Density-matrix bounds for HNCl⁺ as the N–H bond stretches, (6e, 6o)

The model geometry is Cs, with these bond lengths in Å: N–Cl 1.55; N–H 1.05. Angle: H–N–Cl 109°. From there N–H is set to r = 0.9, 1.05, 1.3, 1.5, 1.8, 2.1 and 2.6 Å, the pieces moving rigidly. At each point H is the Coulomb Hamiltonian of 6 electrons in the 6 natural orbitals of a ¹A′ CASSCF/cc-pVDZ solution, with 9 inner orbitals (7 a′, 2 a″) kept full. This finite model is defined by its integrals in double precision, and its lower bounds say nothing about the continuum.

Orbitals at 1.05 Å (Cs labels; main atomic weights):
1 (a′): σ(N–Cl, N–H); N 2s 51%, Cl 3p 23%
2 (a′): σ(N–Cl, N–H); N 2p 58%, Cl 3p 21%
3 (a′): on N; N 2p 66%, N 2s 27%
4 (a″): π*(N–Cl); N 2p 71%, Cl 3p 21%
5 (a′): σ*(N–Cl); Cl 3p 44%, N 2p 32%
6 (a′): σ*(N–H); H 1s 59%, N 2p 22%, non-valence 10%

E(r) is H's lowest singlet eigenvalue, in millihartree (mEh) from −514.063 hartree. The correlation energy will mean its depth below the restricted Hartree–Fock solution of H that is reached from Φ, the closed-shell determinant of these orbitals with most weight in that state. How do the lower bounds hold up along this path, and do MP2 or coupled cluster fall below them?

Energy bounds are rounded outwards (lower ones down, upper ones up), and MP2, CCSD and CCSD(T) energies towards E. The bounds' gaps, and the percentages that follow, come from the printed numbers.

⟨H⟩ is linear in the one- and two-electron density matrices (the moments), so its minimum under conditions that every state obeys is a lower bound, here certified in interval arithmetic. The minimizing moments are called the optimum. With annihilators a, occupations n = a†a and their total N, ⟨B†B⟩ ≥ 0 for any linear combination B of monomials aa (D), a†a† (Q) or a†a (G). For aaa (T1) or a†aa (T2), the three-electron terms cancel in ⟨B†B + BB†⟩ ≥ 0. The moments are spin-invariant, and obey the sum rules ⟨X(N − 6)⟩ = ⟨XS_z⟩ = 0 for X = 1 or a†a.

Full CI gives the trial state Ψ (¹A′), which is numerically exact, so the gaps below are the lower bounds' own slack.
r | natural occupations | weight of Φ | correlation energy | E ≤
0.9 Å | 1.99 1.98 1.96 0.04 0.02 0.01 | 0.96 | 57.2 | −39.473
1.05 Å | 1.98 1.98 1.96 0.04 0.02 0.02 | 0.96 | 63.1 | −63.456
1.3 Å | 1.98 1.96 1.95 0.05 0.04 0.03 | 0.95 | 74.3 | −40.861
1.5 Å | 1.98 1.96 1.92 0.08 0.04 0.03 | 0.93 | 84.4 | −10.003
1.8 Å | 1.98 1.96 1.83 0.17 0.04 0.03 | 0.89 | 102 | 30.061
2.1 Å | 1.98 1.96 1.67 0.33 0.03 0.03 | 0.81 | 125 | 55.314
2.6 Å | 1.98 1.96 1.36 0.64 0.03 0.03 | 0.66 | 164 | 72.131

Lower bounds, with each gap as a share of the correlation energy:
r | DQ | DQG | DQG+T1 | DQG+T1+T2
0.9 Å | −156.9 (205%) | −43.53 (7.1%) | −40.475 (1.8%) | −39.528 (0.096%)
1.05 Å | −195.0 (208%) | −68.02 (7.2%) | −64.640 (1.9%) | −63.538 (0.13%)
1.3 Å | −191.4 (203%) | −46.20 (7.2%) | −42.400 (2.1%) | −40.985 (0.17%)
1.5 Å | −168.2 (187%) | −16.01 (7.1%) | −11.796 (2.1%) | −10.146 (0.17%)
1.8 Å | −122.6 (150%) | 22.92 (7.0%) | 27.99 (2.0%) | 29.913 (0.15%)
2.1 Å | −85.3 (112%) | 47.56 (6.2%) | 53.06 (1.8%) | 55.177 (0.11%)
2.6 Å | −63.6 (83%) | 64.63 (4.6%) | 70.04 (1.3%) | 72.015 (0.071%)
mean seconds | 0.03 | 0.05 | 0.09 | 0.5

Next is the DQG optimum, uncertified. An eigenvalue is the least value of a condition's mean square over B with coefficients of norm 1 (– if above −10⁻⁵).
r | DQG gap | largest difference from Ψ's occupations | T1 eigenvalue | T2 eigenvalue | gap closed by T1
0.9 Å | 4.057 | 0.0062 | −0.0040 | −0.0055 | 75%
1.05 Å | 4.564 | 0.0075 | −0.0044 | −0.0060 | 74%
1.3 Å | 5.339 | 0.0088 | −0.0053 | −0.0075 | 71%
1.5 Å | 6.007 | 0.0089 | −0.0059 | −0.0087 | 70%
1.8 Å | 7.141 | 0.0086 | −0.0078 | −0.011 | 71%
2.1 Å | 7.754 | 0.0080 | −0.0088 | −0.013 | 71%
2.6 Å | 7.501 | 0.0071 | −0.0097 | −0.015 | 72%

At 1.05 Å, Ψ has the leading weights |222000⟩ 0.960, |220200⟩ 0.015, |202002⟩ 0.0036 (digits are occupations of that point's natural orbitals, in order). The DQG optimum violates T2, for example on orbitals 1 [σ(N–Cl, N–H)], 3 [on N] and 4 [π*(N–Cl)]. Take B₁ = a†₁↓a₄↓a₃↑ and B₂ = a†₁↓a₄↓a₁↑ (braces are anticommutators).
rounded mean of | Ψ | DQG
{B₁†, B₁} = (1−n₁↓)n₃↑n₄↓ + n₁↓(1−n₃↑)(1−n₄↓) = n₁↓ − n₁↓n₃↑ − n₁↓n₄↓ + n₃↑n₄↓ | 0.0039 | 0.0044
{B₂†, B₂} = n₁↑(1−n₁↓)n₄↓ + (1−n₁↑)n₁↓(1−n₄↓) | 0.0052 | 0.0018
{B₁†, B₂} = [(1−n₁↓)n₄↓ − n₁↓(1−n₄↓)]a†₃↑a₁↑ = −(n₁↓ − n₄↓)a†₃↑a₁↑ | 0.0039 | 0.0046
In the last column the cross term's size exceeds the Cauchy–Schwarz limit √(0.0044×0.0018) = 0.0028. For B = B₁ − B₂, ⟨B†B + BB†⟩ = 0.0044 + 0.0018 − 2×0.0046 = −0.0030, against 0.0013 in Ψ. Alone, this 2×2 block gives E ≥ −67.86, closing 3.5% of the gap.

That optimum also violates T1, for example on orbitals 1 [σ(N–Cl, N–H)], 3 [on N] and 4 [π*(N–Cl)]. Take B₁ = a₄↑a₁↓a₁↑ and B₂ = a₄↑a₃↓a₃↑.
rounded mean of | Ψ | DQG
{B₁†, B₁} = n₁↑n₁↓n₄↑ + (1−n₁↑)(1−n₁↓)(1−n₄↑) = 1 − n₁↑ − n₁↓ − n₄↑ + n₁↑n₁↓ + n₁↑n₄↑ + n₁↓n₄↑ | 0.0181 | 0.0216
{B₂†, B₂} = n₃↑n₃↓n₄↑ + (1−n₃↑)(1−n₃↓)(1−n₄↑) | 0.0023 | 0.0009
{B₁†, B₂} = [n₄↑ + (1−n₄↑)]a†₁↑a†₁↓a₃↓a₃↑ = a†₁↑a†₁↓a₃↓a₃↑ | 0.0048 | 0.0072
In the last column the cross term's size exceeds the Cauchy–Schwarz limit √(0.0216×0.0009) = 0.0044. For B = B₁ − 3B₂, ⟨B†B + BB†⟩ = 0.0216 + 9×0.0009 − 6×0.0072 = −0.0135, against 0.0100 in Ψ. Alone, this 2×2 block gives E ≥ −67.94, closing 1.8% of the gap.

At 2.1 Å, where the DQG gap is largest in mEh, Ψ has the leading weights |222000⟩ 0.809, |220200⟩ 0.159, |202020⟩ 0.0096. The DQG optimum violates T2, for example on orbitals 1 [σ(N–Cl)], 2 [on N], 3 [σ(N–H)], 4 [σ*(N–H)] and 6 [σ*(N–Cl)]. Take B₁ = a†₃↓a₄↑a₁↑, B₂ = a†₂↓a₆↑a₁↑ and B₃ = a†₁↓a₆↑a₁↑.
rounded mean of | Ψ | DQG
{B₁†, B₁} = n₁↑(1−n₃↓)n₄↑ + (1−n₁↑)n₃↓(1−n₄↑) = n₃↓ − n₁↑n₃↓ + n₁↑n₄↑ − n₃↓n₄↑ | 0.1689 | 0.1658
{B₂†, B₂} = n₁↑(1−n₂↓)n₆↑ + (1−n₁↑)n₂↓(1−n₆↑) | 0.0056 | 0.0042
{B₃†, B₃} = n₁↑(1−n₁↓)n₆↑ + (1−n₁↑)n₁↓(1−n₆↑) | 0.0049 | 0.0035
{B₁†, B₂} = −[n₁↑ + (1−n₁↑)]a†₂↓a†₄↑a₆↑a₃↓ = −a†₂↓a†₄↑a₆↑a₃↓ | 0.0016 | −0.0074
{B₁†, B₃} = −[n₁↑ + (1−n₁↑)]a†₁↓a†₄↑a₆↑a₃↓ = −a†₁↓a†₄↑a₆↑a₃↓ | −0.0112 | −0.0212
{B₂†, B₃} = −[n₁↑n₆↑ − (1−n₁↑)(1−n₆↑)]a†₁↓a₂↓ = (1 − n₁↑ − n₆↑)a†₁↓a₂↓ | −0.0038 | −0.0043
For B = B₁ + 3B₂ + 4B₃, the last column gives ⟨B†B + BB†⟩ = 0.1658 + 9×0.0042 + 16×0.0035 − 6×0.0074 − 8×0.0212 − 24×0.0043 = −0.0576, against 0.1265 in Ψ. Alone, this 3×3 block gives E ≥ 48.01, closing 5.8% of the gap.

That optimum also violates T1, for example on orbitals 1 [σ(N–Cl)], 2 [on N], 3 [σ(N–H)], 4 [σ*(N–H)], 5 [π*(N–Cl)] and 6 [σ*(N–Cl)]. Take B₁ = a₆↑a₅↑a₃↓, B₂ = a₅↑a₄↑a₁↓ and B₃ = a₅↑a₄↑a₂↓.
rounded mean of | Ψ | DQG
{B₁†, B₁} = n₃↓n₅↑n₆↑ + (1−n₃↓)(1−n₅↑)(1−n₆↑) = 1 − n₃↓ − n₅↑ − n₆↑ + n₃↓n₅↑ + n₃↓n₆↑ + n₅↑n₆↑ | 0.1598 | 0.1582
{B₂†, B₂} = n₁↓n₄↑n₅↑ + (1−n₁↓)(1−n₄↑)(1−n₅↑) | 0.0074 | 0.0060
{B₃†, B₃} = n₂↓n₄↑n₅↑ + (1−n₂↓)(1−n₄↑)(1−n₅↑) | 0.0055 | 0.0042
{B₁†, B₂} = −[n₅↑ + (1−n₅↑)]a†₃↓a†₆↑a₄↑a₁↓ = −a†₃↓a†₆↑a₄↑a₁↓ | −0.0112 | −0.0212
{B₁†, B₃} = −[n₅↑ + (1−n₅↑)]a†₃↓a†₆↑a₄↑a₂↓ = −a†₃↓a†₆↑a₄↑a₂↓ | 0.0016 | −0.0074
{B₂†, B₃} = [n₄↑n₅↑ − (1−n₄↑)(1−n₅↑)]a†₁↓a₂↓ = −(1 − n₄↑ − n₅↑)a†₁↓a₂↓ | −0.0053 | −0.0061
For B = B₁ + 4B₂ + 4B₃, the last column gives ⟨B†B + BB†⟩ = 0.1582 + 16×0.0060 + 16×0.0042 − 8×0.0212 − 8×0.0074 − 32×0.0061 = −0.1026, against 0.1198 in Ψ. Alone, this 3×3 block gives E ≥ 47.65, closing 1.2% of the gap.

At 2.6 Å, Ψ has the leading weights |222000⟩ 0.658, |220200⟩ 0.311, |202020⟩ 0.0083. The DQG optimum violates T2, for example on orbitals 1 [σ(N–Cl)], 3 [σ(N–H)], 4 [σ*(N–H)] and 6 [σ*(N–Cl)]. Take B₁ = a†₆↓a₄↑a₁↓ and B₂ = a†₆↓a₆↑a₃↓.
rounded mean of | Ψ | DQG
{B₁†, B₁} = n₁↓n₄↑(1−n₆↓) + (1−n₁↓)(1−n₄↑)n₆↓ = n₆↓ + n₁↓n₄↑ − n₁↓n₆↓ − n₄↑n₆↓ | 0.3198 | 0.3144
{B₂†, B₂} = n₃↓n₆↑(1−n₆↓) + (1−n₃↓)(1−n₆↑)n₆↓ | 0.0016 | 0.0005
{B₁†, B₂} = [(1−n₆↓) + n₆↓]a†₁↓a†₄↑a₆↑a₃↓ = a†₁↓a†₄↑a₆↑a₃↓ | −0.0161 | −0.0292
In the last column the cross term's size exceeds the Cauchy–Schwarz limit √(0.3144×0.0005) = 0.0125. For B = B₁ + 7B₂, ⟨B†B + BB†⟩ = 0.3144 + 49×0.0005 − 14×0.0292 = −0.0699, against 0.1728 in Ψ. Alone, this 2×2 block, the better of two tried, gives E ≥ 64.94, closing 4.1% of the gap.

MP2, CCSD (iterated from the CISD amplitudes) and CCSD(T) are floating-point values for the same H, on the restricted Hartree–Fock solution that Φ relaxes to. A value below a lower bound is marked with the first rung that shows it. Unmarked values lie above E.
r | HOMO–LUMO gap (hartree) | MP2 | CCSD | CCSD(T)
0.9 Å | 0.79 | −21.9 | −39.336 | −39.402
1.05 Å | 0.79 | −43.9 | −63.286 | −63.360
1.3 Å | 0.76 | −17.2 | −40.61 | −40.701
1.5 Å | 0.73 | 17.9 | −9.64 | −9.77
1.8 Å | 0.55 | 67.3 | 30.67 | 30.37
2.1 Å | 0.41 | 106.1 | 56.21 | 55.362
2.6 Å | 0.27 | 145.2 | 73.15 | 69.0 < DQG+T1
CCSD(T) is below this H's exact energy at 2.6 Å, by at least 72.015 − 69.0 = 3.015 mEh (1.8% of the correlation energy).

One point's lower bound and another's upper bound enclose E(2.6 Å) − E(1.05 Å), which the trial energies put at 135.587.
conditions | at least | at most | width over that
DQG | 64.63 − (−63.456) = 128.086 | 72.131 − (−68.02) = 140.151 | 8.9%
DQG+T1 | 70.04 − (−63.456) = 133.496 | 72.131 − (−64.640) = 136.771 | 2.4%
DQG+T1+T2 | 72.015 − (−63.456) = 135.471 | 72.131 − (−63.538) = 135.669 | 0.15%
DQG proves that 1.05 Å is the lowest of these points in this orbital space, whereas DQ cannot rule out 0.9 Å, 1.3 Å, 1.5 Å, 1.8 Å, 2.1 Å or 2.6 Å.